Weighted clusters for the spin-1/2 Heisenberg model in a field on a five-coordinated trigonal net, J = (1, 1, 0.4), h = 2

Spins 1/2 sit on an infinite five-coordinated trigonal net. Its 3D cell has six sites (A1 to A6), and A6(0,1,0) is A6 shifted by (0,1,0) cells. Each cell's 15 bonds form three symmetry classes:
class 1, J₁ = 1: A1–A3, A2–A6(0,1,0), A4–A5 (making dimers)
class 2, J₂ = 1: A1–A3(1,0,0), A1–A3(0,−1,0), A2–A6, A2–A6(−1,0,0), A4–A5(−1,0,0), A4–A5(−1,−1,0) (making chains)
class 3, J₃ = 0.4: A1–A2, A1–A2(0,−1,0), A3–A4, A3–A4(−1,0,0), A5–A6(0,0,1), A5–A6(1,1,1) (making chains)
H = Σ J Sᵢ·Sⱼ − h Σ Sᶻᵢ counts each bond once, with h = 2 and ħ = 1. Bound the ground-state energy per site, e.

Bounds are rounded outwards (lower ones down, upper ones up), and a tiny safety margin can shift even round values. Unless stated otherwise, gaps and percentages come from the printed numbers.

Let c₁, c₂, c₃ be the means of ⟨S·S⟩ over each class and m that of ⟨Sᶻ⟩ over the sites. Then e = 0.5 c₁ + c₂ + 0.4 c₃ − 2m. Let each bond take the field (10/19)|J| from each end. One bond splits by its total Sᶻ, with levels −0.75, 0.25, −21/76, 59/76 in classes 1 and 2; −0.3, 0.1, −21/190, 59/190 in class 3. Term by term, e ≥ −(3/2) × 0.75 − 0.3 = −1.4250.

Any state bounds e from above. These repeat a unit along the given cell vectors, perhaps with commuting or disjoint gates on top, so that interval arithmetic can evaluate them on the infinite lattice.
optimized unit | repeated by | e ≤
six unentangled spins | (1,0,0) (0,1,0) (0,0,1) | −0.7381
six spins with 15 commuting gates exp(−iθSᶻSᶻ), one a bond, in local axes | (1,0,0) (0,1,0) (0,0,1) | −0.8021
one 16-site and one 8-site cluster | (2,0,0) (0,2,0) (0,0,1) | −0.7844
one 16-site and one 8-site cluster joined by six 4-site gates | (2,0,0) (0,2,0) (0,0,1) | −0.8072

For Anderson's cluster bound, spread one cell's total couplings, 3 for c₁, 6 for c₂, 2.4 for c₃ and −12 for m, over the matching terms in a cluster, to make an operator W. Averaged over its symmetry copies, ⟨W⟩ = 6e in the ground state, so e ≥ λ/6 for its lowest eigenvalue λ. The weights can be tuned, and other terms added with weights that cancel over equivalent places, since neither changes that average. These are six of 50 clusters tried with tuned weights, each the best trade-off of bound and simplicity in its size range, except V, picked as a weaker contrast:
I, A1 with four of its five neighbours and one further site: A1, A3, A3(1,0,0), A3(0,−1,0), A2, A4
II, a class-1 bond with six of its eight neighbours: A1, A3, A2, A4, A1(0,1,0), A3(1,0,0), A1(−1,0,0), A3(0,−1,0)
III, a class-1 bond with its eight neighbours: A1, A3, A2, A4, A1(0,1,0), A3(1,0,0), A1(−1,0,0), A3(0,−1,0), A2(0,−1,0), A4(−1,0,0)
IV, a class-1 bond with its eight neighbours and two further sites: A1, A3, A2, A4, A1(0,1,0), A3(1,0,0), A1(−1,0,0), A3(0,−1,0), A2(0,−1,0), A4(−1,0,0), A1(1,1,0), A3(1,1,0)
V, a hexagon with six of its 16 neighbours: A1, A3, A1(−1,0,0), A3(−1,−1,0), A1(−1,−1,0), A3(0,−1,0), A2(−1,−1,0), A4(−1,−1,0), A2(0,−1,0), A4(−1,0,0), A1(0,−1,0), A3(−1,0,0)
VI, a class-1 bond with its eight neighbours and four further sites: A1, A3, A2, A4, A1(0,1,0), A3(1,0,0), A1(−1,0,0), A3(0,−1,0), A2(0,−1,0), A4(−1,0,0), A1(0,−1,0), A3(−1,0,0), A1(1,1,0), A3(1,1,0)

The table has certified lower bounds on e, with the number of free weights in brackets. The gap is from a row's best bound to the best trial state's energy, relative to that energy's magnitude, 0.8072.
cluster | sites | bonds by class | equal weights | tuned weights | added pair terms | added three-site terms | gap | seconds
I | 6 | 1+2+3 | −1.2582 | −0.9152 (8) | −0.9034 (16) | −0.9032 (24) | 12% | 0.2
II | 8 | 1+4+4 | −1.1245 | −0.8857 (5) | −0.8852 (11) | none free | 9.7% | 0.5
III | 10 | 1+4+6 | −1.1942 | −0.8723 (7) | −0.8634 (19) | −0.8628 (27) | 6.9% | 2
IV | 12 | 2+6+6 | −1.1149 | −0.8637 (10) | −0.8499 (32) | −0.8489 (60) | 5.2% | 9
V | 12 | 4+4+8 | −1.1355 | −0.8839 (11) | −0.8671 (35) | −0.8647 (83) | 7.1% | 15
VI | 14 | 4+6+8 | −1.0323 | −0.8597 (13) | −0.8458 (45) | not run | 4.8% | 27
On VI, tuned weights close 77% of the gap from −1.0323 and added pair terms 6.2%. The 10 sites of III beat the 12 of V by 0.0019.

Number the sites of IV from 1 to 12. Each row's terms share its weight evenly.
for | terms | equal weight | mean in a ground state of that W | tuned weight
c₁ | 1–2 | 1.5 | −0.380 | 2.9
c₁ | 11–12 | 1.5 | −0.570 | 0.1
c₂ | 1–6, 2–5 | 2 | −0.421 | 2.9
c₂ | 1–8, 2–7 | 2 | −0.272 | 2.4
c₂ | 5–12, 6–11 | 2 | −0.322 | 0.7
c₃ | 1–3, 2–4 | 0.8 | −0.156 | 1.2
c₃ | 1–9, 2–10 | 0.8 | −0.103 | 1.1
c₃ | 3–5, 4–6 | 0.8 | −0.034 | 0.1
m | 1, 2 | −2 | −0.063 | −7.6
m | 3, 4 | −2 | 0.459 | −0.5
m | 5, 6 | −2 | 0.162 | −1.9
m | 7, 8 | −2 | 0.412 | −1.1
m | 9, 10 | −2 | 0.490 | −0.4
m | 11, 12 | −2 | 0.041 | −0.5
Equal weights let m be −0.063 on site 1 but 0.490 on the equivalent site 9. Tuning gives these two terms the weights −3.8 and −0.20, and both means become 0.192 in a mixture of the tuned W's lowest states. For total Sᶻ = 0, 1, 2, 3, 4, W's lowest levels are −5.0028, −5.1214, −5.1832, −5.1811, −5.0907, and no other sector goes below the least of them. With these rounded weights, interval Cholesky factorization proves W ≥ −5.1833, so e ≥ −0.8639. The table's −0.8637 comes from a separate certificate, with the weights tuned to seven decimals.

That optimum still tells apart operators that the lattice makes equivalent. Added terms equalize the sets (a), (b) and (c) in turn, each the best of up to four tried, using three of the 22 further free weights.
set | added terms | mean just before its turn | weight
(a) | SˣSˣ + SʸSʸ on 1–11, 2–12 | 0.164 | −1.61
(a) | SˣSˣ + SʸSʸ on 5–7, 6–8 | 0.227 | 1.61
(b) | Sᶻ₁Sᶻ₁₁, Sᶻ₂Sᶻ₁₂ | 0.030 | −0.78
(b) | Sᶻ₅Sᶻ₇, Sᶻ₆Sᶻ₈ | 0.055 | 0.78
(c) | SˣSˣ + SʸSʸ on 1–5, 2–6 | 0.181 | −0.34
(c) | SˣSˣ + SʸSʸ on 3–9, 4–10 | 0.228 | 0.34
The 14 earlier weights are now 2.82, 0.18, 2.88, 2.87, 0.25, 1.17, 1.19, 0.04, −7.99, −0.4, −1.52, −1.27, −0.39, −0.43. With this rounding, W ≥ −5.1241, so e ≥ −0.8541, a gain of 0.0098. With unrounded weights, the three steps bring 62%, 24% and 14% of the gain. The table's −0.8499 comes from a separate certificate, with all 32 free weights tuned to seven decimals.

The best lower bound is the table's entry for VI with added pair terms, whose certificate isn't printed. So −0.8458 ≤ e ≤ −0.8072, which is 0.0691 to 0.1077 below the unentangled state's −0.7381.
uncertified mean | optimum of cluster VI | best trial state | difference × coefficient in e
c₁ | −0.2362 | −0.2208 | 0.0077
c₂ | −0.2437 | −0.2215 | 0.0222
c₃ | −0.1784 | −0.1230 | 0.0222
m | 0.2063 | 0.2131 | −0.0136
The last column adds up to 0.0385, which differs from cluster VI's gap of 0.0386 owing to rounding.

Retuning cluster IV, without added terms, at other values of h gives these bounds, beside its uncertified means:
h | e ≥ | c₁ | c₂ | c₃ | m
0.5 | −0.6924 | −0.40 | −0.37 | −0.25 | 0.04
1 | −0.7246 | −0.37 | −0.36 | −0.24 | 0.08
1.5 | −0.7803 | −0.33 | −0.32 | −0.22 | 0.14
2.5 | −0.9771 | −0.20 | −0.20 | −0.14 | 0.25
3 | −1.1204 | −0.07 | −0.07 | −0.05 | 0.33
4 | −1.5251 | 0.25 | 0.25 | 0.25 | 0.50
Used as a trial state at another h, the original ground state has energy e + (−m)(h − 2), which can't be below that row's bound. Since e ≤ −0.8072, h = 3 gives m ≤ (−1.1204 + 0.8072)/(−1) ≤ 0.314 and h = 1 gives m ≥ (−0.7246 + 0.8072)/1 ≥ 0.082.